A two-dimensional exciton in a cavity of radius 1.5: finding a lower bound with a short, complete proof

Particles 1 and 2 move in the xy plane with masses 1 and 5 and charges −1 and 1, around a fixed centre. The distances of 1 and 2 from the centre are a and b, and from each other u. Throughout, ∇² stands for Σ∇ᵢ²/mᵢ and ∇f·∇g for Σ∇ᵢf·∇ᵢg/mᵢ, summed over the moving particles. A hard wall confines them to a ≤ 1.5 and b ≤ 1.5. E is the ground-state energy. In units with ħ = 1, in which the Coulomb energy of unit charges at unit distance is 1,
  H = −∇²/2 + V, with V = −1/u.
A large variational calculation gives E ≈ −1.0796 (computed). The task is to prove a lower bound without a basis set.

The configurations are |a − b| ≤ u ≤ a + b, with a ≤ 1.5 and b ≤ 1.5. The cosines of the triangle's angles at 1, 2 and the centre are c₁ = (a² + u² − b²)/(2au), c₂ = (b² + u² − a²)/(2bu) and c = (a² + b² − u²)/(2ab). The lowest state is unique and has no nodes, so it is a function of a, b and u. With Δ = ∇²,
  |∇a|² = 1, |∇b|² = 1/5, |∇u|² = 6/5, ∇a·∇b = 0, ∇a·∇u = c₁, ∇b·∇u = c₂/5, Δa = 1/a, Δb = 1/(5b), Δu = 6/(5u).

The local energy of φ = exp(−S) is
  W = Hφ/φ = V + ΔS/2 − |∇S|²/2.
For any state ψ of this form, integration by parts gives ⟨ψ|H − W|ψ⟩ = ∫|∇ψ − ψ∇φ/φ|²/2 ≥ 0, so E ≥ inf W (Barta's inequality). Here S must be finite inside the region. It may have cusps, but no kink across a surface, which would add a delta function to W. To be checked by hand, the proof must be short, so allow at most 60 terms in the numerator of W minus a constant, as one fraction in a, b and u. Limits are for ε → 0⁺. Proved bounds are rounded outwards.

A beam search adds simple terms to S one at a time, within that limit, with constants sized from the variational calculation. At each step it keeps up to three forms of S, judged by their gap to the computed E and the length of the numerator, and in all it tries about 30. The steps below retrace the start of the winning form, and show in hindsight that all but the last fall short of the final bound. Each new term is compared with others that are picked afterwards, from those that do clearly worse, or from the best few of those that are too long for the search.

Start with S = αu + β ln(2.25 − a²) + γ ln(2.25 − b²), for which
  W = (3α − 5)/(5u) − 3α²/5 − 2β/(2.25 − a²) + 2αβac₁/(2.25 − a²) − 2(β² + β)a²/(2.25 − a²)² − 2γ/(5(2.25 − b²)) + 2αγbc₂/(5(2.25 − b²)) − 2(γ² + γ)b²/(5(2.25 − b²)²).
A search over simple configurations finds a few that bound inf W from above.
  At a = 2ε, b = ε, u = ε (both at the centre, in line on the same side of the centre), εW tends to C₁ = 3α/5 − 1, which must not be negative.
  At a = 0.8, b = 0.4, u = 1.2 (in line on opposite sides of the centre), W is W₁ = −3α²/5 + 160αβ/161 + 16αγ/209 − 12800β²/25921 − 640γ²/43681 + α/2 − 45000β/25921 − 9000γ/43681 − 5/6.
So inf W ≤ W₁ + 1201385C₁/403788 = −3α²/5 + 160αβ/161 + 16αγ/209 − 12800β²/25921 − 640γ²/43681 + 307575α/134596 − 45000β/25921 − 9000γ/43681 − 512625/134596, which is concave. Whatever the coefficients, that is at most −1.558.

Some candidates for a term δf, with all the coefficients optimized (computed):
  f | terms in the numerator | best δ | inf W
  a² | 36 | −0.32 | −1.50
  ln(2 + a² + u²) | 100 | −0.19 | −1.54
  ln(0.5 + b²) | 50 | −0.062 | −1.65
Another candidate within the limit, u², does better at this step. But the winning form has f = a², for which Δf = 4, so that S = αu + β ln(2.25 − a²) + γ ln(2.25 − b²) + δa².
The winning form has one more term, u², which raises inf W to about −1.37 (computed). But no short proof is found beyond this step, so stop here.
This step's optimum has α ≈ 1.67, β ≈ −0.995, γ ≈ −0.0555 and δ ≈ −0.321. To leave room to round the coefficients, aim for E ≥ −1.55.

Round the coefficients to fractions one at a time, optimizing the rest again. Repeat with larger denominators, and keep the shortest proof found. With S = 5u/3 − ln(2.25 − a²) − a²/3,
  ∂S/∂a = 2a/(2.25 − a²) − 2a/3 = 2a(3 + 4a²)/(3(9 − 4a²))
  ∂S/∂b = 0
  ∂S/∂u = 5/3
  ΔS = 2/u − 4/3 + 4/(2.25 − a²) + 4a²/(2.25 − a²)²
Multiply W + 1.55 by D = 180u(9 − 4a²)², which is positive, one part at a time:
  D(V + 1.55) = −14580 + 22599u + 12960a² − 20088a²u − 2880a⁴ + 4464a⁴u
  DΔS/2 = 14580 + 3240u − 12960a² + 8640a²u + 2880a⁴ − 1920a⁴u
  D|∇S|²/2 = 40a²u(3 + 4a²)² + 100(3 + 4a²)(9 − 4a²)(a² − b² + u²) + 300u(9 − 4a²)²
    = 24300u + 2700a² − 2700b² + 2700u² − 21240a²u + 2400a⁴ − 2400a²b² + 2400a²u² + 5760a⁴u − 1600a⁶ + 1600a⁴b² − 1600a⁴u² + 640a⁶u
  N = D(W + 1.55) = 1539u − 2700a² + 2700b² − 2700u² + 9792a²u − 2400a⁴ + 2400a²b² − 2400a²u² − 3216a⁴u + 1600a⁶ − 1600a⁴b² + 1600a⁴u² − 640a⁶u
W is lowest near a = 0.38, b = 0.03, u = 0.42, so try simple squares, including some that are small there, along with factors that can't be negative in any configuration, and choose among them by linear programming:
  N = 20u(2 − 5a)²(3 − 2a)² + 4a²u(169 + 180a)(3 − 2a)²/9 + u(273 + 266a + 720a³)(3 − 2a)³/9 + 100(3 − 2a)(9 + 6a + 12a² + 8a³)(a + b − u)(−a + b + u)
In the final forms, every term is a product of squares and of factors that are nonnegative in the allowed ranges, so W ≥ −1.55 everywhere, and E ≥ −1.55.